Is there a gap in a chain of 4 species with biased exchange?

Each site of an infinite chain has the states |0⟩, |1⟩, |2⟩, |3⟩, and H = Σhᵢ, where hᵢ acts on 2 consecutive sites as P₁ + P₂ + P₃ + P₄ + P₅ + P₆, with orthogonal projectors on
P₁: |01⟩ − 4|10⟩
P₂: |02⟩ − 2|20⟩
P₃: 2|03⟩ − 3|30⟩
P₄: |12⟩ − 2|21⟩
P₅: |13⟩ − 3|31⟩
P₆: |23⟩ − 2|32⟩
Bound Δ, the infimum of the positive spectrum over all finite defects and domain walls between zero-energy states.

All bounds are rounded outwards (lower ones down, upper ones up). The factor after “at least” comes from the printed bounds, and is rounded down.

The moves conserve the counts N(1), N(2) and N(3). Up to period 3, the repeating patterns on which no term acts are 0, 1, 2 and 3.

Upper bounds. H maps a finite defect in such patterns only to other shapes and positions of it, and any positive level among these is at least Δ (z is the Bloch phase per step, tried at ±1). A search of hundreds of defects for low levels gave these examples:
- …000 1 000… only hops, in steps of 1. On it 17H = 17 − 4z − 4z⁻¹. At z = 1 this is 9/17.
- …000 2 000… only hops, in steps of 1. On it 5H = 5 − 2z − 2z⁻¹. At z = 1 this is 1/5.
- …000 3 000… only hops, in steps of 1. On it 13H = 13 − 6z − 6z⁻¹. At z = 1 this is 1/13.

On 3 sites, h₁+h₂ splits the strings on which it acts into connected classes. Those with the lowest nonzero levels are:
002 020 200 (and 5 more with this spectrum): [[1,−2,0], [−2,5,−2], [0,−2,4]]/5, eigenvalues 0, 3/5, 7/5
003 030 300 (and 1 more with this spectrum): [[4,−6,0], [−6,13,−6], [0,−6,9]]/13, eigenvalues 0, 7/13, 19/13
012 021 102 120 201 210: [[22,−34,−20,0,0,0], [−34,85,0,0,−34,0], [−20,0,97,−34,0,0], [0,0,−34,85,0,−34], [0,−34,0,0,73,−20], [0,0,0,−34,−20,148]]/85, eigenvalues 0, 3/5 (×2), 7/5 (×2), 2
013 031 103 130 301 310: [[351,−663,−520,0,0,0], [−663,2669,0,0,−1020,0], [−520,0,2760,−1020,0,0], [0,0,−1020,1751,0,−663], [0,−1020,0,0,1660,−520], [0,0,0,−663,−520,4069]]/2210, characteristic polynomial x(x − 2)(34x² − 68x + 25)², eigenvalues 0, (34 − 3√34)/34 (×2), (34 + 3√34)/34 (×2), 2
023 032 203 230 302 320: [[26,−26,−26,0,0,0], [−26,72,0,0,−30,0], [−26,0,72,−30,0,0], [0,0,−30,58,0,−26], [0,−30,0,0,58,−26], [0,0,0,−26,−26,104]]/65, characteristic polynomial x(x − 2)(325x² − 650x + 252)², eigenvalues 0, (65 − √949)/65 (×2), (65 + √949)/65 (×2), 2

Lower bounds. Let εₘ be the least nonzero level of m consecutive terms with open ends. Terms more than 1 apart commute, so their products are ≥ 0, and ‖h‖ ≤ 1. Squaring the block and adding its translates, as Knabe did, then gives Δ ≥ (mεₘ − 1)/(m − 1), which no length below makes positive. Gosset and Mozgunov's weights j(m + 1 − j) on the terms give (35/32)(ε₅ − 1/7) at m = 5. A semidefinite program also finds a γ for which H² − γH splits into positive m-term pieces and positive distant products, so Δ ≥ γ.
m | largest matrix | εₘ ≥ | in the class of | Gosset–Mozgunov | unknowns in the program | γ | seconds
2 | 6 | 0.4855 | 013 | none | 6 | 0.0769230 | 0.06
3 | 24 | 0.3052 | 0133 | 0.00722 | – | not run | 0.03
4 | 60 | 0.2236 | 01333 | 0.0280 | – | not run | 0.07
5 | 180 | 0.1798 | 013333 | 0.0404 | – | not run | 0.3

A short certificate, checked exactly, is M = {h₁,h₂} + ΣᵢΣ_P aᵢ(P) Pᵢ ≥ 0, where h = ΣP:
projector | a₁, a₂ | 1 − Σa
P₁, P₂ | 2/3, 10/39 | 1/13
P₃ | 6/13, 6/13 | 1/13
P₄ | 1/2, 11/26 | 1/13
P₅ | 1/4, 35/52 | 1/13
P₆ | 1/3, 23/39 | 1/13
The anticommutators have total weight 1 at distance 1, as in H², and farther terms commute and have products ≥ 0. So the translates of M add up to at most H² − (1/13)H, and Δ ≥ 1/13. On the tightest classes of connected states on which a term acts, M is
002 020 200 (and 1 more with this spectrum): [[50,−178,156], [−178,642,−572], [156,−572,520]]/975, characteristic polynomial x(24375x² − 30300x + 224), eigenvalues 0, 0.00744, 1.24
003 030 300 (and 1 more with this spectrum): [[24,−60,36], [−60,150,−90], [36,−90,54]]/169, eigenvalues 0 (×2), 228/169
012 021 102 120 201 210: eigenvalues 0, 0.00668, 0.0731, 1.23, 1.32, …
013 031 103 130 301 310: eigenvalues 0, 0.00802, 0.0140, 1.58, 1.62, …
023 032 203 230 302 320: eigenvalues 0, 0.0110, 0.0217, 1.43, 1.47, …
112 121 211 (and 1 more with this spectrum): [[55,−162,104], [−162,493,−338], [104,−338,260]]/650, characteristic polynomial x(32500x² − 40400x + 1407), eigenvalues 0, 0.0359, 1.21
113 131 311 (and 1 more with this spectrum): [[175,−603,234], [−603,2108,−897], [234,−897,585]]/2600, eigenvalues 0, 0.0689, 1.03
123 132 213 231 312 321: [[2324,−2776,−2496,936,936,0], [−2776,5123,1248,0,−2925,936], [−2496,1248,4893,−3915,0,936], [936,0,−3915,8053,1248,−6344], [936,−2925,0,1248,5223,−6624], [0,936,936,−6344,−6624,14704]]/7800, eigenvalues 0, 0.0549, 0.156, 1.02, 1.14, …
223 232 322 (and 1 more with this spectrum): [[115,−308,156], [−308,837,−442], [156,−442,260]]/975, characteristic polynomial x(24375x² − 30300x + 749), eigenvalues 0, 0.0252, 1.22

The certificate meets the last defect's level, so Δ = 1/13 exactly. The level ε₅ exceeds Δ by a factor of at least 2.3.